Second-order bounds on the C6–O7 spin correlation in furfural

Furfural, C₅H₄O₂, has the SMILES O=Cc1ccco1, whose order numbers its heavy atoms. It is held planar, with these (y, z) in Å: O1 (0.30, 2.90), C2 (−0.52, 2.00), C3 (−0.17, 0.59), C4 (1.03, −0.08), C5 (0.72, −1.47), C6 (−0.64, −1.55), O7 (−1.20, −0.32). Hydrogens lie on the outer bisectors, with C–H = 1.09 Å. Ĥ is the Coulomb Hamiltonian of 8 π electrons (42 more are frozen) in 7 orbitals: π₁² π₂² π₃² π₄² of Hartree–Fock (RHF) in cc-pVDZ, and the 3 virtual π combinations closest to the STO-3G space. Its rounded integrals define a finite-basis problem, not the continuum one. Energies are in Eh, with totals counted from E(RHF) = −341.377 Eh. The Fock levels are π₁ −0.659 (58% on O7), π₂ −0.530 (55% on O1), π₃ −0.415 (36% on C5), π₄ −0.335 (35% on C3), π₅ 0.156 (25% on C2), π₆ 0.291 (33% on C5) and π₇ 0.376 (28% each on C3 and C4). Percentages are uncertified weights of orbitals on atoms and, below, of vectors in excitations i → a of the RHF determinant (only the largest are listed).

ψ is the lowest of 490 ¹A′ states (in Cs), and A is the C6–O7 spin correlation, the scalar product of the π spins on the two atoms. Operators are projected on these states. Atomic orbitals are the valence STO-3G functions, projected on the active orbitals and Löwdin-orthogonalized. Enclose ⟨A⟩ in ψ with a width quadratic in the error of the trial states φ: the normalized Møller–Plesset wavefunctions through a given order. A sharp floor under the second level may be used. Bounds are rounded outwards. Widths are taken from the printed bounds; other table entries, intermediate steps and diagnostics use unrounded values.

As exceptions, shares of the width and ratios quoted in the text come from the printed numbers. The bound s on the sine of φ's angle to ψ is rounded up.

On the ¹A′ states, verified factorizations give A₋ = −0.75 ≤ A ≤ A₊ = 0.25. The second ¹A′ level (25% π₃ → π₅), rounded down, is β = 0.215. A verified Cholesky factorization of Ĥ − β plus a rank-one term proves that only ψ lies below it (this step needs the whole matrix, and is not timed below). Let E and a be the means in φ, r = (Ĥ − E)φ, σ = ‖r‖ and f = (A − a)φ. By Temple and Eckart, the sine of φ's angle to ψ is at most s = σ/√(σ² + (β − E)²).

For x ⊥ φ, subtracting [Ĥ, |x⟩⟨φ| − |φ⟩⟨x|] from A leaves ⟨A⟩ unchanged since ψ is an eigenstate (the hypervirial theorem). In φ, the mean becomes a′ = a − 2⟨r, x⟩ and the spread ρ = ‖f − Kx‖, where K is Ĥ − E projected off φ. Splitting ψ along and across φ then puts ⟨A⟩ between a′ ∓ 2sρ + s²(A∓ − a′ ∓ 2σ‖x‖), and solving Kx ≈ f removes the term linear in s.

Order 4 has E = −0.0770 and σ = 0.01769, so s = 0.01769/√(0.01769² + 0.2920²) ≈ 0.0605. It has a = −0.08214, ‖f‖ = 0.2501 and ⟨r, f⟩ = −0.000373. On f, K has mean 0.64238 and root mean square 0.70698, so the best multiple is x = (0.64238/0.70698²) f = 1.29 f, with ρ = 0.2501×√(1 − (0.64238/0.70698)²) ≈ 0.104. With x minimizing ρ among m vectors f, Kf, …:
m | ms | ρ | ‖x‖ | a′ | 2sρ | lower | upper
0 | – | 0.250 | 0 | −0.08214 | 0.0302 | −0.115 | −0.050
1 | 0.8 | 0.104 | 0.321 | −0.08118 | 0.0126 | −0.097 | −0.067
2 | 4 | 0.0510 | 0.431 | −0.08050 | 0.00617 | −0.090 | −0.073
4 | 7 | 0.0150 | 0.497 | −0.07992 | 0.00182 | −0.0843 | −0.0768
8 | 10 | 0.00163 | 0.510 | −0.07980 | 0.000198 | −0.0826 | −0.0783
16 | 14 | 1.35×10⁻⁵ | 0.510 | −0.07981 | 1.64×10⁻⁶ | −0.0824 | −0.0785

At m = 8 the bounds are −0.07980 − 0.000198 − 0.00366×(0.670 + 0.018) and −0.07980 + 0.000198 + 0.00366×(0.330 + 0.018). The two terms in ρ are then 9.2% of the width, against 93% at m = 0. The last x is 17% π₃ → π₅, 15% π₃ → π₆ and 12% π₄ → π₅, and its largest contributions to a′ − a are 0.00030 (π₄ → π₅), 0.00028 (π₃ π₄ → π₆²) and 0.00022 (π₃ → π₆).

Diagonalization gives −0.079795, from which these errors are counted. Each row uses the first m within 15% of its best width (before clipping to A's range), and the last column divides its width by 0.00474, the distance from RHF's −0.07505 to the uncertified true −0.07979 (A₋ or A₊ marks a bound no better than that):
φ | dimension | σ | s | error of a | of the last a′ | width at m = 0 | m used | lower | upper | relative width
RHF | 1 | 0.254 | 0.764 | 0.0047 | −0.0016 | 1.0 | 2 | A₋ | A₊ | 210
order 1 | 91 | 0.108 | 0.366 | −0.0027 | −0.00072 | 0.51 | 8 | −0.19 | −0.01 | 38
order 2 | 420 | 0.0570 | 0.195 | −0.0045 | −0.00020 | 0.24 | 8 | −0.109 | −0.064 | 9.5
order 3 | 490 | 0.0317 | 0.109 | −0.0036 | −5.3×10⁻⁵ | 0.13 | 8 | −0.089 | −0.075 | 3.0
order 4 | 490 | 0.0177 | 0.0605 | −0.0023 | −1.4×10⁻⁵ | 0.065 | 8 | −0.0826 | −0.0783 | 0.91
order 6 | 490 | 0.00525 | 0.0180 | −0.00068 | −1.2×10⁻⁶ | 0.019 | 16 | −0.08002 | −0.07968 | 0.072
order 8 | 490 | 0.00143 | 0.00488 | −0.00012 | −1.4×10⁻⁷ | 0.0050 | 16 | −0.079811 | −0.079786 | 0.0053

From order 1 to order 8, s falls 75-fold, the plain width 100-fold and the corrected one 7200-fold. The RHF value, −0.0750545, is first excluded by order 4, and order 8 proves that correlation in this space lowers ⟨A⟩ by 0.004731 to 0.004757. ⟨A⟩ is negative, as order 1 is the first to prove.

Changing C2–C3 from 1.45 Å (moving its two sides rigidly), with new orbitals, order 8 gives:
C2–C3 | RHF | range | s | m | ρ | a′ | lower | upper
1.30 Å | −0.0793 | [−0.75, 0.25] | 0.0061 | 16 | 2.0×10⁻⁵ | −0.084625 | −0.084650 | −0.084612
1.60 Å | −0.0723 | [−0.75, 0.25] | 0.0044 | 16 | 9.1×10⁻⁶ | −0.076662 | −0.076675 | −0.076655
1.70 Å | −0.0709 | [−0.75, 0.25] | 0.0042 | 16 | 8.0×10⁻⁶ | −0.075125 | −0.075137 | −0.075119

So ⟨A⟩ rises at each step from 1.30 Å to 1.70 Å.